Ground-state positivity for a compass model on a graph of six sites and eight bonds

Each site has a spin ½ with Pauli matrices X, Y, Z, and a string is a product of these. Without a trial state, bound ⟨O⟩ from below in every ground state, for
  (a) H = −Y₁Y₂ − Z₂Z₃ − Z₂Z₄ − X₂X₅ − X₂X₆ − X₃X₆ − Y₄Y₆ − Z₅Z₆
    O = X₃X₆
  (b) H = −X₁X₂ − X₂X₃ − Y₂Y₄ − Z₂Z₅ − Z₂Z₆ − Y₃Y₆ − X₄X₆ − X₅X₆
    O = Y₃Y₆
  (c) H = 2Z₁Z₂ + 3Z₂Z₃ + 3X₂X₄ + 3X₂X₅ + 3Y₂Y₆ + 2X₃X₆ + 2Y₄Y₆ + 2Z₅Z₆
    O = −Y₄Y₆
  (d) H = Y₁Y₂ − 3X₂X₃ − 3Z₂Z₄ − 3Z₂Z₅ − 3X₂X₆ + Z₃Z₆ + Y₄Y₆ + X₅X₆
    O = Z₂Z₅

Lower bounds are rounded down. Percentages come from the rounded numbers as printed.

(a) No operator A can lower a ground state's energy E₀, so ⟨A†[H, A]⟩ = ⟨A†(H − E₀)A⟩ ≥ 0. Write Re for the Hermitian part. Squares have nonnegative means in any state. Take
  A₁ = 5Z₃ − 2iY₃X₆
    [H, A₁] = 4Z₂X₃X₆ + 10iY₃X₆ − 4Z₃ + 4Y₃Y₄Z₆ − 4Y₃Z₅Y₆
    Re(A₁†[H, A₁]) = −40 + 8Z₂Z₃ + 58X₃X₆ + 8Y₄Y₆ + 8Z₅Z₆
  A₂ = 3 − X₃X₆ − 2Z₂Z₃ − Y₄Y₆ − Z₅Z₆ + 2iZ₂Y₃X₆ + iX₃Y₄Z₆ − iX₃Z₅Y₆
    A₂†A₂ = 22 − 10X₃X₆ − 8Z₂Z₃ − 8Y₄Y₆ − 8Z₅Z₆
Let W = Re(A₁†[H, A₁]) + A₂†A₂, and compare it with O term by term:
operator | coefficient in W | in 48·O
X₃X₆ | 58 − 10 = 48 | 48
Z₂Z₃ | 8 − 8 = 0 | 0
Y₄Y₆ | 8 − 8 = 0 | 0
Z₅Z₆ | 8 − 8 = 0 | 0
1 | −40 + 22 = −18 | 0
So 48·O = W + 18. As ⟨W⟩ ≥ 0, ⟨O⟩ ≥ 3/8 = 0.375.

Numerically (uncertified) the least mean is 0.612, of which the bound proves 61%.

(b) Take
  A₁ = 3X₃ − iZ₃Y₆
    [H, A₁] = 2X₂Y₃Y₆ + 2Z₂Z₃X₆ + 6iZ₃Y₆ − 2X₃ − 2Z₃X₄Z₆ − 2Z₃X₅Z₆
    Re(A₁†[H, A₁]) = −12 + 2X₂X₃ + 2Z₂Z₆ + 20Y₃Y₆ + 2X₄X₆ + 2X₅X₆
  A₂ = 4 − Y₃Y₆ − X₂X₃ − Z₂Z₆ − X₄X₆ − X₅X₆
    A₂² = 21 − 8Y₃Y₆ − 8X₂X₃ − 8Z₂Z₆ − 8X₄X₆ − 8X₅X₆ + 2X₂X₃X₄X₆ + 2X₂X₃X₅X₆ + 2X₄X₅
Let W = 4Re(A₁†[H, A₁]) + A₂²:
operator | in W | in 72·O
Y₃Y₆ | 4·20 − 8 = 72 | 72
X₂X₃ | 4·2 − 8 = 0 | 0
Z₂Z₆ | 4·2 − 8 = 0 | 0
X₄X₆ | 4·2 − 8 = 0 | 0
X₅X₆ | 4·2 − 8 = 0 | 0
X₂X₃X₄X₆ | 2 | 0
X₂X₃X₅X₆ | 2 | 0
X₄X₅ | 2 | 0
1 | 4·(−12) + 21 = −27 | 0
So 72·O = W + 27 − 2X₂X₃X₄X₆ − 2X₂X₃X₅X₆ − 2X₄X₅. As ⟨W⟩ ≥ 0 and no string's mean exceeds 1 in size, ⟨O⟩ ≥ (27 − 2 − 2 − 2)/72 = 7/24 ≥ 0.2916.

Numerically the least mean is 0.352, of which the bound proves 83%.

(c) Take
  A₁ = 3X₄ + iZ₄Y₆
    [H, A₁] = 6X₂Y₄Y₆ − 4X₃Z₄Z₆ − 12iZ₄Y₆ − 4X₄ + 4Z₄Z₅X₆
    Re(A₁†[H, A₁]) = −24 − 6X₂X₄ − 4X₃X₆ − 40Y₄Y₆ − 4Z₅Z₆
  A₂ = 3 + 2X₃X₆ + 2Z₅Z₆
    A₂² = 17 + 12X₃X₆ + 12Z₅Z₆
Let W = 3Re(A₁†[H, A₁]) + A₂²:
operator | in W | in 120·O
Y₄Y₆ | 3·(−40) = −120 | −120
X₂X₄ | 3·(−6) = −18 | 0
X₃X₆ | 3·(−4) + 12 = 0 | 0
Z₅Z₆ | 3·(−4) + 12 = 0 | 0
1 | 3·(−24) + 17 = −55 | 0
So 120·O = W + 55 + 18X₂X₄. Thus ⟨O⟩ ≥ (55 − 18)/120 = 37/120 ≥ 0.3083.

Numerically the least mean is 0.563, of which the bound proves 55%.

(d) Take
  A₁ = 11X₅ + 4iZ₂Y₅
    [H, A₁] = −8Y₁X₂Y₅ − 24Y₂X₃Y₅ − 66iZ₂Y₅ − 24X₅ − 24Y₂Y₅X₆ − 8Z₂Z₅X₆
    Re(A₁†[H, A₁]) = −528 − 32Y₁Y₂ + 96X₂X₃ + 822Z₂Z₅ + 96X₂X₆ − 32X₅X₆
  A₂ = 3 − 8Z₂Z₅ + iY₁X₂Z₅ + 3iY₂X₃Z₅ + 3iY₂Z₅X₆
    A₂†A₂ = 92 − 48Z₂Z₅ + 16Y₁Y₂ − 48X₂X₃ − 48X₂X₆ + 18X₃X₆
Let W = Re(A₁†[H, A₁]) + 2A₂†A₂:
operator | in W | in 726·O
Z₂Z₅ | 822 + 2·(−48) = 726 | 726
Y₁Y₂ | −32 + 2·16 = 0 | 0
X₂X₃ | 96 + 2·(−48) = 0 | 0
X₂X₆ | 96 + 2·(−48) = 0 | 0
X₅X₆ | −32 | 0
X₃X₆ | 2·18 = 36 | 0
1 | −528 + 2·92 = −344 | 0
So 726·O = W + 344 + 32X₅X₆ − 36X₃X₆. Thus ⟨O⟩ ≥ (344 − 32 − 36)/726 = 46/121 ≥ 0.3801.

Numerically the least mean is 0.693, of which the bound proves 55%.